A two-dimensional exciton moving across a magnetic field

An electron and a hole with mass ratio m_h/m_e = 1.5 have pseudomomentum K = 6 across a field B = 2, which puts their guiding centres K/B = 3 apart. In units with reduced mass and Coulomb coupling 1, their relative motion has H = ½(p + A)² + 0.48(x − 3)² + 0.48y² − 1/r, with A = (−0.2y, 0.2x). Enclose E, the lowest level, in the 2D continuum.

Bounds, including intermediate ones, are rounded outwards (lower ones down, upper ones up). Gaps and percentages come from the printed numbers.

Expanded, H = H₀ − 1/r with H₀ = ½p² + ½r² − 2.88x + 0.2L_z + 4.32. Its normal modes have Ω⁴ − 2.08Ω² + 0.9216 = 0, or Ω = 0.8 and 1.2. So its spectrum starts at E₀ = 1.

By the diamagnetic inequality, 0.475(p + A)² − 1/r ≥ −2/0.95. The rest of H is at least 0.2193, so E ≥ −1.8860. Giving 0.36p² to the attraction puts its level n = 1/2 at −2/0.72. Then H₀ − 0.36p² has Ω⁴ − 0.64Ω² + 0.0576 = 0, or Ω = 0.32915 and 0.72915; and a classical minimum of −0.5184, so it's at least 0.0107. Together, E ≥ −2.7671. From above, the trial function e^(−λr) with n, m = 1/2, 0 has ⟨H⟩ = 0.5λ² − 2λ + 4.32 + 0.75/λ², and λ = 2.2 gives E ≤ 2.4950.

To prove E ≥ ε, show that H − ε has no negative eigenvalue. For a share t of the kinetic energy, write H − ε = [t(p² + λ²)/2 − 1/r] + W. The bracket is diagonal in the Sturmians, which are Coulomb functions with the common exponent λ and ⟨1/r⟩ = 1. Its entries are tλn − 1, with n = radial nodes + |m| + ½, so only the first few are negative. If W ≥ 0, then W ≥ WP(PWP)⁻¹PW for any projector P (Aronszajn), and with P on a few Sturmians that leaves a finite matrix. For one function φ, with w = ⟨s, Wφ⟩ on each Sturmian s, the determinant changes sign, so that one negative eigenvalue is lifted, if ⟨φ, Wφ⟩ + Σw²/(tλn − 1) < 0. Sturmians left out of a table have w = 0.

Take t = 0.24, λ = 3 and ε = −0.27. Then H₀ − 0.12p² has Ω⁴ − 1.6Ω² + 0.5184 = 0, or Ω = 0.6717798 and 1.071780; and a classical minimum of −0.0576, so it's at least 0.81417. That is at least ε + tλ²/2 = 0.81, so W ≥ 0. For the single Sturmian φ with n, m = 1/2, 0, which L_z annihilates,
  Wφ = [1.14/r + 0.09 + ½r² − 2.88x]φ.
The table has each operator's element between s and φ at λ = 1. By scaling, w is their sum with the weights 0.09/3 = 0.03, 0.5/3³ ≈ 0.018519 and −2.88/3² = −0.32, plus 1.14 for s = φ.
s (n, m) | overlap | r² | x | w | tλn − 1 | w²/(tλn − 1)
1/2, 0 | 1/2 | 3/4 | 0 | 1.169 | −0.64 | −2.135
3/2, 0 | −1/2 | −9/4 | 0 | −0.05667 | 0.08 | 0.04014
3/2, 1 | 0 | 0 | 3√2/8 | −0.1697 | 0.08 | 0.3600
3/2, −1 | 0 | 0 | 3√2/8 | −0.1697 | 0.08 | 0.3600
5/2, 0 | 0 | 9/4 | 0 | 0.04167 | 0.8 | 0.0022
5/2, 1 | 0 | 0 | −√6/8 | 0.09798 | 0.8 | 0.01200
5/2, −1 | 0 | 0 | −√6/8 | 0.09798 | 0.8 | 0.01200
7/2, 0 | 0 | −3/4 | 0 | −0.01389 | 1.52 | 1.3e-4
The last column and ⟨φ, Wφ⟩ = 1.169 add up to −0.18 < 0. That lifts the bracket's only negative entry, so E ≥ −0.27.

Now P takes all Sturmians with n ≤ N. The upper bound is Rayleigh–Ritz's in the same shells, with its own λ, and both are checked in interval arithmetic.
N | functions | λ | t | lower | upper | gap/binding | seconds, given λ
1/2 | 1 | 2.9 | 0.25 | −0.25 | 2.5 | 7.7 | 0.01
3/2 | 4 | 2.4 | 0.19 | 0.31 | 2.0 | 4.8 | 0.01
5/2 | 9 | 2 | 0.17 | 0.53 | 1.44 | 2.6 | 0.02
9/2 | 25 | 2.5 | 0.099 | 0.619 | 0.89 | 0.76 | 0.02
13/2 | 49 | 2.5 | 0.0942 | 0.6381 | 0.714 | 0.21 | 0.03
19/2 | 100 | 2.5 | 0.09283 | 0.64379 | 0.6506 | 0.019 | 0.07
27/2 | 196 | 3 | 0.06835 | 0.644382 | 0.64453 | 4.2e-4 | 0.3
39/2 | 400 | 4 | 0.0409 | 0.6444046 | 0.64440746 | 8.0e-6 | 1
51/2 | 676 | 5 | 0.026 | 0.6444073524 | 0.6444073554 | 8.4e-9 | 1
The binding energy obeys 0.3555926446 ≤ E₀ − E ≤ 0.3555926476, and relative gaps use its lower end. The earlier lower bounds fall short of the best upper one by 712% (diamagnetic inequality), 959% (shared kinetic energy) and 257% (one-function projection).

Perturbation theory from −2 adds 4.5075 at first order, and −0.03882 (|m| = 0) and −0.6804 (|m| = 1) at second order. Its total, 1.79, is above the best upper bound by 322% of the binding energy.

Keeping only the lowest angular momenta, at N = 27/2 and the same λ, with t searched afresh:
max abs(m) | its weight in ψ at N = 51/2 (uncertified) | lower | upper
0 | 0.1543 | −0.27 | 2.5
1 | 0.2818 | 0.26 | 2.0
2 | 0.2256 | 0.48 | 1.32
3 | 0.1571 | 0.583 | 0.98
4 | 0.0948 | 0.623 | 0.82

The best Ritz function's moments (uncertified), with the first trial's in brackets, are ⟨1/r⟩ ≈ 0.373 (4.40), ⟨x²⟩ ≈ 8.63 (0.155), ⟨y²⟩ ≈ 0.486 (0.155), ⟨x⟩ ≈ 2.84 (0) and ⟨L_z⟩ ≈ −1.62 (0).

Varying m_h/m_e, which leaves E₀ the same:
m_h/m_e | binding at least | at most
1.25 | 0.35515 | 0.35516
1.5 | 0.35559 | 0.35560
2 | 0.35695 | 0.35697
5 | 0.52641 | 0.52642

The lowest level of H + gx is concave in g, and its slope is the mean ⟨x⟩. So the chords between lower bounds at ±g and E ≤ 0.6444073554 enclose that mean.
g | lower at g | lower at −g | mean ≥ | ≤
0.9 | 2.2229367611 | −2.3829433300 | 1.7 | 3.4
0.09 | 0.8950317259 | 0.3835315982 | 2.78 | 2.90
0.009 | 0.6699411723 | 0.6187712883 | 2.837 | 2.849
The exciton's velocity is dE/dK = 0.48·(3 − ⟨x⟩), so 0.0724 ≤ dE/dK ≤ 0.0783, against 1.44 without the field.